Randomly cut springs in a harmonic rock-salt lattice: the zero-point energy

Atoms of mass 1 (A) and 3 (B) on an infinite rock-salt lattice of A and B atoms move in three dimensions. A spring along the unit vector d costs ½K(d·(x_i − x_j))², with K = 4 to first neighbours (3 springs per atom) and K = 1 to second neighbours (6 springs per atom). Independently, with probability 3/4, each spring is removed.
Bound the quantum ground-state energy per atom, e, with ħ = 1.

Bounds and ranges, including those in percent, are rounded outwards (lower ends down, upper ends up). Gaps and other percentages come from the printed bounds.

Let ξ = 1 or 0 be the factor on a spring's stiffness, so that ξ_k = ⟨ξᵏ⟩ = 1/4 for every k ≥ 1. With D the force-constant matrix in mass-weighted coordinates, e = ½ tr √D per atom. This is 3.9520 to 3.9533 if every ξ = 1, and 0 if every ξ = 0. It is jointly concave in the ξ's and, as a trace norm, jointly convex in their square roots. By Jensen's inequality, the uniform crystal with ξ = 1/4 gives e ≤ 1.977, and that with ξ = 1/16 = ⟨√ξ⟩² gives e ≥ 0.988. The latter is also the energy of two pure domains, up to rounding.

At most μ₀ = 9/4 modes per atom can have ω > 0. The moments μ_k = tr Dᵏ per atom are sums over closed walks on the springs. Staying on one has the weight K(1/m_i + 1/m_j), and stepping to another at the same atom ±K/m times the cosine of their angle. Using one spring j times brings a factor ξ_j:
μ₁ = 24ξ₁ = 6
μ₂ = (296/3)ξ₂ + 180ξ₁² = 431/12
μ₃ = 480ξ₃ + (6352/3)ξ₁ξ₂ + (9772/9)ξ₁³ = 38779/144
μ₄ = (66848/27)ξ₄ + (39616/3)ξ₁ξ₃ + (18854/3)ξ₂² + (220028/9)ξ₁²ξ₂ + (42191/9)ξ₁⁴ = 15464861/6912

Now 2e sums ω over the modes, and μ_k sums ω²ᵏ. By Hölder's inequality, e ≤ ½√(μ₀μ₁) ≤ 1.838 and e ≥ ½√(μ₁³/μ₂) ≥ 1.226. Polynomials that are nonnegative for ω ≥ 0 and have no odd power beyond ω, summed over the modes, do better:
(ω − 1)²(ω − 3)²(ω² + 8ω + 19) = ω⁶ − 23ω⁴ + 235ω² − 384ω + 171 ≥ 0, so 768e ≤ 171μ₀ + 235μ₁ − 23μ₂ + μ₃, or e ≤ 1.612.
ω(ω − 1.5)²(ω − 3)²(44ω³ + 396ω² + 1251ω + 1458) = 44ω⁸ − 1026ω⁶ + 8322.75ω⁴ − 33716.25ω² + 29524.5ω ≥ 0, so 59049e ≥ 33716.25μ₁ − 8322.75μ₂ + 1026μ₃ − 44μ₄, or e ≥ 1.375.

Such polynomials with n double roots need the moments up to μ_2n, and the best roots are Gauss nodes. The moments are exact, from an expansion in the fluctuations of ξ with the listed number of terms.
n | μ_2n/μ_(2n−1) | terms | e ≥ | e ≤ | gap/upper bound | seconds from n − 1 to n
2 | 8.31 | 10416 | 1.382 | 1.607 | 14% | 0.03
3 | 9.43 | 312456 | 1.466 | 1.570 | 6.6% | 0.9
In all, 1.466 ≤ e ≤ 1.570.

The random mixture lies 48.3% to 59.0% above two pure domains. At other probabilities, with n = 3:
probability | μ₁ | μ₂ | e ≥ | e ≤ | excess over domains
0.1 | 21.6 | 234.6 | 3.686 | 3.730 | 3.5% to 4.9%
0.25 | 18 | 175.25 | 3.291 | 3.355 | 10.9% to 13.2%
0.5 | 12 | 283/3 | 2.511 | 2.628 | 27.0% to 33.0%
0.9 | 2.4 | 35/3 | 0.6400 | 0.6611 | 61.8% to 67.3%